Sums of squares for a spin-½ chain with XXZ, ZXX and XZX terms

Each site n ∈ ℤ has a spin ½, with Pauli matrices Xₙ, Yₙ, Zₙ, and

H = Σₙ [−XₙXₙ₊₁Zₙ₊₂ − ZₙXₙ₊₁Xₙ₊₂ + XₙZₙ₊₁Xₙ₊₂].

Bound the ground-state energy per site, e, by writing H as a constant plus squares.

Bounds are rounded outwards (lower ones down, upper ones up), but values after ≈ are rounded to the nearest. Gaps come from the printed numbers, unless stated otherwise.

Term by term, e ≥ −3. Anticommuting terms do better, with a term shared among its translates where that helps: (−(1/3)X₁X₂Z₃ − (1/3)X₂X₃Z₄ − (1/3)X₃X₄Z₅)² = 1/3 and (−Z₁X₂X₃ + X₂Z₃X₄)² = 2, so e ≥ −√(1/3) − √2 ≥ −1.992.

A square A†A has a nonnegative mean, and a Pauli string's lies in [−1, 1]. Write ≃ for equality once summed over translates.
A = 9 − 2X₁X₂Z₃ + 6X₁Z₂X₃ − 5X₂X₃Z₄ − X₂Z₃X₄ − 3Z₃X₄X₅ has A†A = 156 − 24Y₂Y₃ + 10Y₃Y₄ + 4X₁X₄ + 6X₂X₅ − 36X₁X₂Z₃ + 108X₁Z₂X₃ − 90X₂X₃Z₄ − 18X₂Z₃X₄ − 54Z₃X₄X₅ − 12X₁Y₂Y₃X₄ + 30X₂Y₃Y₄X₅ + 12X₁X₂X₄X₅ ≃ 156 − 14Y₁Y₂ + 10X₁X₄ − 126X₁X₂Z₃ + 90X₁Z₂X₃ − 54Z₁X₂X₃ + 18X₁Y₂Y₃X₄ + 12X₁X₂X₄X₅.
B = 6 + 2X₁X₂Z₃ + 4X₁Z₂X₃ − X₂Z₃X₄ − 3Z₂X₃X₄ − 5Z₃X₄X₅ has B†B = 91 + 22Y₂Y₃ − 28X₁X₄ + 10X₂X₅ + 24X₁X₂Z₃ + 48X₁Z₂X₃ − 12X₂Z₃X₄ − 36Z₂X₃X₄ − 60Z₃X₄X₅ − 20X₁Y₂Y₃X₄ − 20X₁X₂X₄X₅ ≃ 91 + 22Y₁Y₂ − 18X₁X₄ + 24X₁X₂Z₃ + 36X₁Z₂X₃ − 96Z₁X₂X₃ − 20X₁Y₂Y₃X₄ − 20X₁X₂X₄X₅.
The summand of H is then ≃ (5/558) A†A + (1/186) B†B − 117/62 + (2/279) Y₁Y₂ + (2/279) X₁X₄ − (5/93) X₁Y₂Y₃X₄, so e ≥ −117/62 − 2/279 − 2/279 − 5/93 = −1091/558 ≈ −1.9552.

A better choice:
C = 4 + 3X₁Z₂X₃ − 2X₂X₃Z₄ − X₂Z₃X₄ − Z₂X₃X₄ − 2Z₃X₄X₅ has C†C = 35 + 2Y₂Y₃ + 4Y₃Y₄ + 4Y₂Y₄ − 6X₁X₄ + 4X₂X₅ + 24X₁Z₂X₃ − 16X₂X₃Z₄ − 8X₂Z₃X₄ − 8Z₂X₃X₄ − 16Z₃X₄X₅ − 6X₁Y₂Y₃X₄ + 8X₂Y₃Y₄X₅ ≃ 35 + 6Y₁Y₂ + 4Y₁Y₃ − 2X₁X₄ − 16X₁X₂Z₃ + 16X₁Z₂X₃ − 24Z₁X₂X₃ + 2X₁Y₂Y₃X₄.
D = 12 − Y₁Y₃ − 3X₁X₂Z₃ − 2X₂Z₃X₄ − 6Z₂X₃X₄ + 9X₃Z₄X₅ − 2Z₃X₄X₅ has D†D = 279 + 24Y₂Y₃ − 36Y₃Y₄ − 24Y₁Y₃ + 12X₁X₄ + 8X₂X₅ − 72X₁X₂Z₃ + 6Z₁X₂X₃ − 48X₂Z₃X₄ − 144Z₂X₃X₄ + 216X₃Z₄X₅ − 48Z₃X₄X₅ + 36X₁Y₂Y₃X₄ − 36X₂Y₃Y₄X₅ + 12X₁X₂X₄X₅ ≃ 279 − 12Y₁Y₂ − 24Y₁Y₃ + 20X₁X₄ − 72X₁X₂Z₃ + 168X₁Z₂X₃ − 186Z₁X₂X₃ + 12X₁X₂X₄X₅.
E = 5 + Y₁Y₃ − 3X₁X₂Z₃ − 2X₂X₃Z₄ − 2X₃X₄Z₅ + 2X₃Z₄X₅ + Z₃X₄X₅ has E†E = 48 + 4Y₃Y₄ − 8Y₄Y₅ + 10Y₁Y₃ − 4Y₃Y₅ − 8X₂X₅ − 30X₁X₂Z₃ − 6Z₁X₂X₃ − 20X₂X₃Z₄ − 20X₃X₄Z₅ + 20X₃Z₄X₅ + 10Z₃X₄X₅ − 4X₂Y₃Y₄X₅ − 6X₁X₂X₄X₅ ≃ 48 − 4Y₁Y₂ + 6Y₁Y₃ − 8X₁X₄ − 70X₁X₂Z₃ + 20X₁Z₂X₃ + 4Z₁X₂X₃ − 4X₁Y₂Y₃X₄ − 6X₁X₂X₄X₅.
The summand of H is then ≃ 0.0127 C†C + 0.00386 D†D + 0.0074 E†E − 1.87664 − 0.00028 Y₁Y₂ − 0.00256 Y₁Y₃ + 0.0074 X₁X₄ − 0.00088 X₁X₂Z₃ + 0.00032 X₁Z₂X₃ − 0.00684 Z₁X₂X₃ + 0.0042 X₁Y₂Y₃X₄ − 0.00192 X₁X₂X₄X₅, so e ≥ −1.90104, after subtracting the sizes of the leftover strings.

Matrix-product states of bond dimension χ give e ≤ −1.527 (χ = 2), −1.611 (χ = 4), −1.631 (χ = 8), −1.638 (χ = 16) and −1.639 (χ = 32). From its unrounded means, the best has ⟨C†C⟩ = 4.8, ⟨D†D⟩ = 34 and ⟨E†E⟩ = 6.83. With their weights these contribute 0.061 + 0.131 + 0.051 = 0.243 to its excess of about 0.262 over −1.90104, and the leftover strings the rest. The best product state found has −1.155, which puts the correlation energy at about 0.484. Gaps to −1.639 below are fractions of that.

A semidefinite program finds the best squares built from all strings, of limited length, in a window of sites, with leftover terms of H bounded by their size:

most factors | most sites spanned | window | strings | e ≥ | gap | time
1 | 1 | 4 | 13 | −3 | 281% | 0.01 s
1 | 1 | 12 | 37 | −3 | 281% | 0.01 s
2 | 2 | 4 | 40 | −2.122 | 99.8% | 0.01 s
2 | 2 | 10 | 112 | −2.122 | 99.8% | 0.04 s
2 | 3 | 6 | 100 | −1.871 | 48% | 0.03 s
3 | 3 | 4 | 112 | −1.869 | 48% | 0.02 s
3 | 3 | 6 | 208 | −1.869 | 48% | 0.07 s
2 | 3 | 10 | 184 | −1.826 | 39% | 0.06 s
3 | 3 | 8 | 304 | −1.770 | 27% | 0.2 s
3 | 3 | 12 | 496 | −1.745 | 22% | 1 s
3 | 4 | 6 | 397 | −1.869 | 48% | 0.2 s
4 | 4 | 6 | 640 | −1.869 | 48% | 0.9 s
4 | 4 | 8 | 1024 | −1.732 | 19% | 12 s

So −1.732 ≤ e ≤ −1.639. The lower bound comes from the row (4, 4, 8), by a separate certificate that is not printed. The row (3, 3, 8) falls from −1.770 to −1.776 when the squares may not use Zₙ anywhere, −1.776 without XₙXₙ₊₁, −1.773 without YₙXₙ₊₁ and −1.773 without XₙYₙ₊₁. Dropping Xₙ, Yₙ, XₙZₙ₊₁ or ZₙXₙ₊₁ alone widens its unrounded gap by under 1%. Other strings, which it uses no more than these, were not tested.

uncertified mean | best row's optimum | trial state
XₙXₙ₊₁Zₙ₊₂ | 0.500 | 0.460
ZₙXₙ₊₁Xₙ₊₂ | 0.500 | 0.460
XₙZₙ₊₁Xₙ₊₂ | −0.731 | −0.721
YₙYₙ₊₁ | −0.499 | −0.456
YₙYₙ₊₂ | 0.188 | 0.154
XₙXₙ₊₃ | −0.499 | −0.456
XₙYₙ₊₁Yₙ₊₂Xₙ₊₃ | 0.480 | 0.473
XₙXₙ₊₁Xₙ₊₃Xₙ₊₄ | 0.188 | 0.154